Cluster expansion of a lattice gas on the Cairo pentagonal lattice: how to share the energy among clusters

The infinite Cairo pentagonal lattice has sites (0,0), (4,4) of type A and (1,−3), (−3,−1), (3,1), (−1,3) of type B, repeated with periods (8,0) and (0,8), with metric R² = x² + y². Each site has an occupation n = 0 or 1, and H = Σ V nᵢnⱼ + Σ W nᵢnⱼnₖ − Σ μ nᵢ, counting each pair once, with couplings labelled by symmetry class. W₁ acts on every image of the right triangle (0,0), (3,1), (−1,3) (4/3 per site). W₂ acts on every image of the triangle (5,−1), (0,0), (3,1) (4/3 per site).

class | R² | example | pairs per site
1 | 8 | (5,−1) to (3,1), B–B | 1/3
2 | 10 | (0,0) to (3,1), A–B | 4/3
3 | 20 | (3,1) to (−1,3), B–B | 4/3

Bound the ground-state energy per site, E₀, for (V₁, V₂, V₃, W₁, W₂, μ) = (4, 3, 1, 1, −1, 9), (5, 3, 3, 1, 1, 13) and (3, 1, 2, −1, 1, 11).

With spatial averages θ = ⟨n⟩, P = ⟨nᵢnⱼ⟩ and T = ⟨nᵢnⱼnₖ⟩, the energy per site is E = (1/3)V₁P₁ + (4/3)V₂P₂ + (4/3)V₃P₃ + (4/3)W₁T₁ + (4/3)W₂T₂ − (1/3)μθ_A − (2/3)μθ_B. If a cluster's energy ε averages to E over its symmetry images, then E₀ ≥ min ε. Equal shares divide each coefficient by the number of such terms in the cluster. Optimized shares, from a linear program, move weight between terms that are congruent under the lattice's symmetries. Consistent marginals also allow differences of congruent products that are not in H, which average to zero too. Every bound is checked exactly on all states. The clusters need not be nested, and a site's letter also stands for its value.

sites | cluster | terms in θ_A, θ_B, P₁, P₂, P₃, T₁, T₂ | states up to symmetry
5 | a (0,0), b (3,1), c (−1,3), d (4,4), e (1,5) | 2, 3, 1, 4, 2, 2, 2 | 20
8 | a (4,−4), b (1,−3), c (5,−1), d (0,0), e (8,0), f (3,1), g (7,3), k (4,4) | 4, 4, 1, 8, 4, 4, 4 | 84
10 | a (7,−5), b (4,−4), c (9,−3), d (5,−1), e (0,0), f (8,0), g (3,1), k (−1,3), l (4,4), m (1,5) | 4, 6, 3, 8, 4, 4, 8 | 288
12 | a (7,−5), b (4,−4), c (1,−3), d (9,−3), e (5,−1), f (0,0), g (8,0), k (3,1), l (−1,3), m (7,3), o (4,4), p (1,5) | 4, 8, 3, 12, 8, 8, 8 | 1104

The 5-site cluster can be checked by hand. The table below lists its states up to symmetry, with their sums of the terms in θ_A, θ_B, P₁, P₂, P₃, T₁, T₂, and their energies.
For (4, 3, 1, 1, −1, 9), equal shares for (θ_A, θ_B, P₁, P₂, P₃, T₁, T₂) are (−3/2, −2, 4/3, 1, 2/3, 2/3, −2/3), which gives ε₁ ≥ −5. Adding (7/18)(ac + de) − (7/18)(ab + bd), which averages to 0, gives ε₁′ ≥ −38/9.
For (5, 3, 3, 1, 1, 13), equal shares are (−13/6, −26/9, 5/3, 1, 2, 2/3, 2/3), which gives ε₂ ≥ −56/9. Adding (1/3)(ac + de) − (1/3)(ab + bd), which averages to 0, gives ε₂′ ≥ −53/9.
For (3, 1, 2, −1, 1, 11), equal shares are (−11/6, −22/9, 1, 1/3, 4/3, −2/3, 2/3), which gives ε₃ ≥ −62/9. Adding −(4/9)(ac + de) + (4/9)(ab + bd), which averages to 0, gives ε₃′ ≥ −58/9.

abcde | sums of its terms | 6ε₁ | 18ε₁′ | 18ε₂ | 18ε₂′ | 18ε₃ | 18ε₃′
00000 | 0, 0, 0, 0, 0, 0, 0 | 0 | 0 | 0 | 0 | 0 | 0
00001 | 0, 1, 0, 0, 0, 0, 0 | −12 | −36 | −52 | −52 | −44 | −44
00010 | 1, 0, 0, 0, 0, 0, 0 | −9 | −27 | −39 | −39 | −33 | −33
00011 | 1, 1, 0, 1, 0, 0, 0 | −15 | −38 | −73 | −67 | −71 | −79
00101 | 0, 2, 1, 0, 0, 0, 0 | −16 | −48 | −74 | −74 | −70 | −70
00110 | 1, 1, 0, 0, 0, 0, 0 | −21 | −63 | −91 | −91 | −77 | −77
00111 | 1, 2, 1, 1, 0, 0, 1 | −23 | −62 | −83 | −77 | −85 | −93
01000 | 0, 1, 0, 0, 0, 0, 0 | −12 | −36 | −52 | −52 | −44 | −44
01001 | 0, 2, 0, 0, 1, 0, 0 | −20 | −60 | −68 | −68 | −64 | −64
01010 | 1, 1, 0, 1, 0, 0, 0 | −15 | −52 | −73 | −79 | −71 | −63
01011 | 1, 2, 0, 2, 1, 1, 0 | −13 | −39 | −59 | −59 | −97 | −97
01101 | 0, 3, 1, 0, 2, 0, 0 | −20 | −60 | −54 | −54 | −66 | −66
01110 | 1, 2, 0, 1, 1, 0, 0 | −23 | −76 | −89 | −95 | −91 | −83
01111 | 1, 3, 1, 2, 2, 1, 1 | −17 | −51 | −33 | −33 | −87 | −87
10010 | 2, 0, 0, 0, 0, 0, 0 | −18 | −54 | −78 | −78 | −66 | −66
10011 | 2, 1, 0, 1, 0, 0, 0 | −24 | −65 | −112 | −106 | −104 | −112
10111 | 2, 2, 1, 2, 0, 0, 2 | −30 | −76 | −92 | −80 | −100 | −116
11010 | 2, 1, 0, 2, 0, 0, 0 | −18 | −68 | −94 | −106 | −98 | −82
11011 | 2, 2, 0, 3, 1, 1, 0 | −16 | −55 | −80 | −86 | −124 | −116
11111 | 2, 3, 1, 4, 2, 2, 2 | −14 | −42 | −12 | −12 | −108 | −108

For (4, 3, 1, 1, −1, 9), take vacancies only where x + y ≡ 2 mod 4 (6-site cell). Its moments (θ_A, θ_B, P₁, P₂, P₃, T₁, T₂) are (1, 1/2, 1/2, 1/2, 0, 0, 1/2), so E₀ ≤ −4. The table gives a lowest state of each cluster under equal shares, and its lower bounds. Gaps, in brackets, are relative to the ordering energy (a uniformly random configuration’s energy minus this one’s), −17/6 + 4 = 7/6. An entry “same” repeats the bound to its left.

sites | lowest state | equal | optimized | marginals
5 | 10111 | −5 (86%) | −38/9 (19%) | same
8 | 01110011 | −13/3 (29%) | −38/9 (19%) | −4
10 | 1110110111 | −43/9 (67%) | −4 | same
12 | 111101101111 | −83/18 (52%) | −4 | same

So E₀ = −4. On 5 sites equal shares pick 10111, which, averaged over the cluster's symmetries, gives ⟨ab⟩ = 0 but ⟨ac⟩ = 1, although these are congruent. On 8 sites optimized shares still allow 01110011 (2/3) and 10111101 (1/3), which give ⟨ae⟩ = 2/3 but ⟨ad⟩ = 1/3.

For (5, 3, 3, 1, 1, 13), take vacancies only where y ≡ 1, 3 mod 6 (18-site cell). Its moments are (1, 1/3, 0, 1/3, 0, 0, 0), so E₀ ≤ −53/9. Gaps, in brackets, are relative to the ordering energy, −15/4 + 53/9 = 77/36. Consistent marginals gain nothing over optimized shares on these clusters.

sites | lowest state | equal | optimized
5 | 10011 | −56/9 (16%) | −53/9
8 | 11011011 | −20/3 (36%) | −53/9
10 | 1110110111 | −19/3 (21%) | −53/9
12 | 011101100111 | −20/3 (36%) | −53/9

So E₀ = −53/9.

For (3, 1, 2, −1, 1, 11), take vacancies only where y ≡ 1 mod 6 (18-site cell). Its moments are (1, 2/3, 1/3, 2/3, 1/3, 1/3, 1/3), so E₀ ≤ −58/9. Gaps, in brackets, are relative to the ordering energy, −17/4 + 58/9 = 79/36. Consistent marginals gain nothing over optimized shares on these clusters.

sites | lowest state | equal | optimized
5 | 11011 | −62/9 (20%) | −58/9
8 | 11011111 | −15/2 (48%) | −58/9
10 | 1110111111 | −61/9 (15%) | −58/9
12 | 011111101111 | −7 (25%) | −58/9

So E₀ = −58/9.

The linear programs for the two largest clusters took 0.1 s on 10 sites and 0.4 s on 12 sites.